Consistent marginals for a spin-(½, 3/2, ½) Heisenberg strip with three sites, one triangle and one hexagon per cell

Each cell n ∈ ℤ has spins aₙ, bₙ and cₙ of lengths ½, 3/2 and ½ (ħ = 1), and

H = Σₙ [aₙ·bₙ + aₙ·cₙ + aₙ·bₙ₊₁ + bₙ·cₙ + cₙ·aₙ₊₂].

Bound the ground-state energy per cell, e, by requiring a cluster's density matrix to look translation invariant.

Gaps and percentages come from the printed, rounded numbers, unless stated otherwise.

On the consecutive sites c₁, a₂, b₂, c₂, a₃, b₃ (written c₁…b₃), sharing each term equally among its copies gives

K = (1/2) (a₂·b₂ + a₃·b₃) + a₂·c₂ + a₂·b₃ + b₂·c₂ + c₁·a₃,

whose translates add up to H. The lowest sectors of K begin at −3.318 for total spin 0 (6 multiplets), −3.430 for 1 (14) and −3.610 for 2 (15). So e ≥ −3.610 (bounds are verified and rounded outwards). Averaged over translations, the true state has the same reduced density matrix (marginal) on c₁a₂b₂ and c₂a₃b₃, and minimizing ⟨K⟩ under that condition raises the bound to −3.508. To see what matters, each row below requires one more operator to have the same mean on all its copies in the cluster. Each was picked for its gain and simplicity, from up to 13 tried at that step.

operator | copies' means in the previous optimal density matrix | e ≥ | part of the full gain so far | lost if only this row is dropped (from unrounded values)
cₙ·aₙ₊₁ | −0.16, 0.05 | −3.540 | 69% | 9%
cₙ·bₙ₊₁ | 0.16, −0.10 | −3.526 | 82% | 26%
aₙ·bₙ | −0.38, −0.69 | −3.511 | 97% | 15%
{cₙ·bₙ₊₁, bₙ₊₁·aₙ₊₁} (anticommutator) | −0.01, −0.15 | −3.508 | 100% | 3%

The multipliers of these conditions add terms that cancel between translates. Rounded, they give the certificate

K′ = 0.6 a₂·b₂ + 0.4 a₃·b₃ + a₂·c₂ + a₂·b₃ + b₂·c₂ + c₁·a₃ − 0.4 c₁·a₂ + 0.4 c₂·a₃ + 0.15 c₁·b₂ − 0.15 c₂·b₃ + 0.05 {c₁·b₂, b₂·a₂} − 0.05 {c₂·b₃, b₃·a₃}.

The lowest sectors of K′ begin at −3.441 for total spin 0, −3.495 for 1 and −3.5092 for 2. So e ≥ −3.510. The last row's −3.508 uses the multipliers before rounding, in a separate certificate.

Matrix-product states of bond dimension χ give e ≤ −2.489 (χ = 2), −2.842 (χ = 4), −2.867 (χ = 8), −2.899 (χ = 16) and −2.910 (χ = 32). The best product state found has −2.130, so the correlation energy is about 0.780. The table's three lower bounds impose no condition, equal means for the terms of H, and equal marginals. The gap from the third to −2.910 is given relative to the correlation energy.

best cluster tried of each length | states | no condition | terms of H | marginals | gap | time
c₁…b₃ | 256 | −3.610 | −3.590 | −3.508 | 77% | 0.4 s
b₁…b₃ | 1024 | −3.48101 | −3.291 | −3.147 | 30% | 0.2 s
a₁…b₃ | 2048 | −3.274 | −3.151 | −3.120 | 27% | 0.4 s
c₁…b₄ | 4096 | −3.246 | −3.108 | −3.040 | 17% | 2 s

Hence −3.040 ≤ e ≤ −2.910. The lower bound comes from the marginals on c₁…b₄, by a separate certificate that is not printed. On c₁…b₄, operators outside H close 34% of the gap left at −3.108.

uncertified mean | optimum on 6 spins | on 9 | trial state
aₙ·bₙ | −0.501 | −0.732 | −0.777
aₙ·cₙ | 0.037 | 0.123 | 0.137
aₙ·bₙ₊₁ | −1.183 | −1.018 | −0.991
bₙ·cₙ | −1.201 | −1.177 | −1.190
cₙ·aₙ₊₂ | −0.659 | −0.235 | −0.091
cₙ·aₙ₊₁ | −0.071 | −0.031 | 0.010
cₙ·bₙ₊₁ | −0.035 | −0.195 | −0.208
{cₙ·bₙ₊₁, bₙ₊₁·aₙ₊₁} | −0.064 | 0.218 | 0.252

The optimum has entropy 2.66 bits on c₁…b₃ but 3.79 on c₁a₂b₂, a drop that no translation-invariant state can have. On c₁…b₄ the drop is 0.51 bits.